Ising square-lattice fragment of seven spins with a staggered mode

With Pauli matrices X, Y, Z, and no cut-off on the quanta, whose energy is the unit,
H = h + a†a + gV(a + a†), g = 0.3,
h = 0.5(X₁ + X₂ + X₃ + X₄ + X₅ + X₆ + X₇) − 0.25(Z₁Z₂ + Z₂Z₃ + Z₃Z₄ + Z₃Z₆ + Z₃Z₇ + Z₄Z₅ + Z₅Z₆),
V = Z₁ − Z₂ + Z₃ − Z₄ + Z₅ − Z₆ − Z₇.
Enclose the lowest energy E.

Bounds are rounded outwards (lower ones down, upper ones up). Gaps come from the printed numbers.

h has the lowest level −3.735. With |A|² = A†A, dropping |a + gV|² leaves h − 0.09V² ≥ −4.455, where
V² = 7 − 2(Z₁Z₂ − Z₁Z₃ + Z₁Z₄ − Z₁Z₅ + Z₁Z₆ + Z₁Z₇ + Z₂Z₃ − Z₂Z₄ + Z₂Z₅ − Z₂Z₆ − Z₂Z₇ + Z₃Z₄ − Z₃Z₅ + Z₃Z₆ + Z₃Z₇ + Z₄Z₅ − Z₄Z₆ − Z₄Z₇ + Z₅Z₆ + Z₅Z₇ − Z₆Z₇).
The bound ignores the commutators
C = [h, V] = −i(Y₁ − Y₂ + Y₃ − Y₄ + Y₅ − Y₆ − Y₇),
D = [V, C] = −2(X₁ + X₂ + X₃ + X₄ + X₅ + X₆ + X₇),
C†C = 7 − 2(Y₁Y₂ − Y₁Y₃ + Y₁Y₄ − Y₁Y₅ + Y₁Y₆ + Y₁Y₇ + Y₂Y₃ − Y₂Y₄ + Y₂Y₅ − Y₂Y₆ − Y₂Y₇ + Y₃Y₄ − Y₃Y₅ + Y₃Y₆ + Y₃Y₇ + Y₄Y₅ − Y₄Y₆ − Y₄Y₇ + Y₅Y₆ + Y₅Y₇ − Y₆Y₇).

Eigenstates have ⟨[H, Va]⟩ = ⟨(C − V)a − gV²⟩ = 0. Adding cg times this and its adjoint turns the square into |a + g(1 − c)V − gcC|², and leaves h − g²[(1 + c²)V² − c(1 − c)D + c²C†C]. Its lowest level, a lower bound on E for any c, is at least −4.374 at c = 0.1, −4.357 at 0.15, −4.356 at 0.2, −4.374 at 0.25 and −4.411 at 0.3 (near the best of eleven values tried, 0.1 s in all). For c = 0.2 the operator is
h − 0.0936V² + 0.0144D − 0.0036C†C = −0.6804 + 0.4712(X₁ + X₂ + X₃ + X₄ + X₅ + X₆ + X₇) + 0.0072(Y₁Y₂ − Y₁Y₃ + Y₁Y₄ − Y₁Y₅ + Y₁Y₆ + Y₁Y₇ + Y₂Y₃ − Y₂Y₄ + Y₂Y₅ − Y₂Y₆ − Y₂Y₇ + Y₃Y₄ − Y₃Y₅ + Y₃Y₆ + Y₃Y₇ + Y₄Y₅ − Y₄Y₆ − Y₄Y₇ + Y₅Y₆ + Y₅Y₇ − Y₆Y₇) − 0.0628(Z₁Z₂ + Z₂Z₃ + Z₃Z₄ + Z₃Z₆ + Z₃Z₇ + Z₄Z₅ + Z₅Z₆) − 0.1872(Z₁Z₃ − Z₁Z₄ + Z₁Z₅ − Z₁Z₆ − Z₁Z₇ + Z₂Z₄ − Z₂Z₅ + Z₂Z₆ + Z₂Z₇ + Z₃Z₅ + Z₄Z₆ + Z₄Z₇ − Z₅Z₇ + Z₆Z₇).

The adiabatic bound works with the coordinate q = (a + a†)/2 instead. The zero-point energy of an oscillator of frequency κ gives a†a ≥ (1 − κ²)q² − (1 − κ)/2, and what is left can be minimized at each q. The lowest level of h + 0.6qV is concave in q, so it lies above its chords, and its slope is at most 4.2 in size. At q = 0, ±0.4, …, ±2.8 it is at least −3.736, −3.942, −4.516, −5.388, −6.5, −7.796, −9.225, −10.736. With κ = 0.15 the worst piece is −2.052 − 2.78q + 0.9775q² − 0.425, at q ≈ 1.422, so E ≥ −4.454. A finer and wider grid gives −4.428 at κ = 0.1, and a coherent state at q = 1.4 gives E ≤ −3.957.

Ritz gives −3.921 with 1 quantum, −4.005 with 2, −4.095 with 4, −4.1458 with 8 and −4.1488451 with 16. From below, E ≥ x if every 128×128 pivot Fₙ = h + n − x − (n + 1)g²VFₙ₊₁⁻¹V is positive, where a completed square shows Fₙ ≥ n/2 for large n. With that and Ritz at 28 quanta, E is in [−4.1488453, −4.1488452] (1 s). Relative to the shift from h's level (≈ 0.414) the gaps are 74% (square), 50% (commutator) and 67% (adiabatic).

uncertified means | h | V² | D | C†C
lowest level at c = 0 | −2.98 | 16.36 | 12.27 | 3.03
at c = 0.2 | −2.72 | 19.17 | 11.67 | 2.84
Ritz state, with ⟨a†a⟩ ≈ 1.2 | −2.65 | 17.73 | 10.94 | 7.84

As g varies, with the lower bounds on the left:
g | square | commutator (c) | adiabatic (κ) | E | coherent state
0.075 | −3.762 | −3.754 (0.25) | −3.761 (0.95) | [−3.747, −3.746] | −3.735
0.15 | −3.849 | −3.813 (0.25) | −3.826 (0.82) | [−3.785, −3.784] | −3.735
0.225 | −4.027 | −3.946 (0.25) | −3.970 (0.55) | [−3.869, −3.868] | −3.735
0.3 | −4.455 | −4.356 (0.2) | −4.428 (0.1) | [−4.149, −4.148] | −3.957
0.45 | −8.636 | −8.624 (0.03) | −9.051 (0.05) | [−8.565, −8.564] | −8.548
0.6 | −16.121 | −16.116 (0.02) | −16.584 (0) | [−16.087, −16.086] | −16.077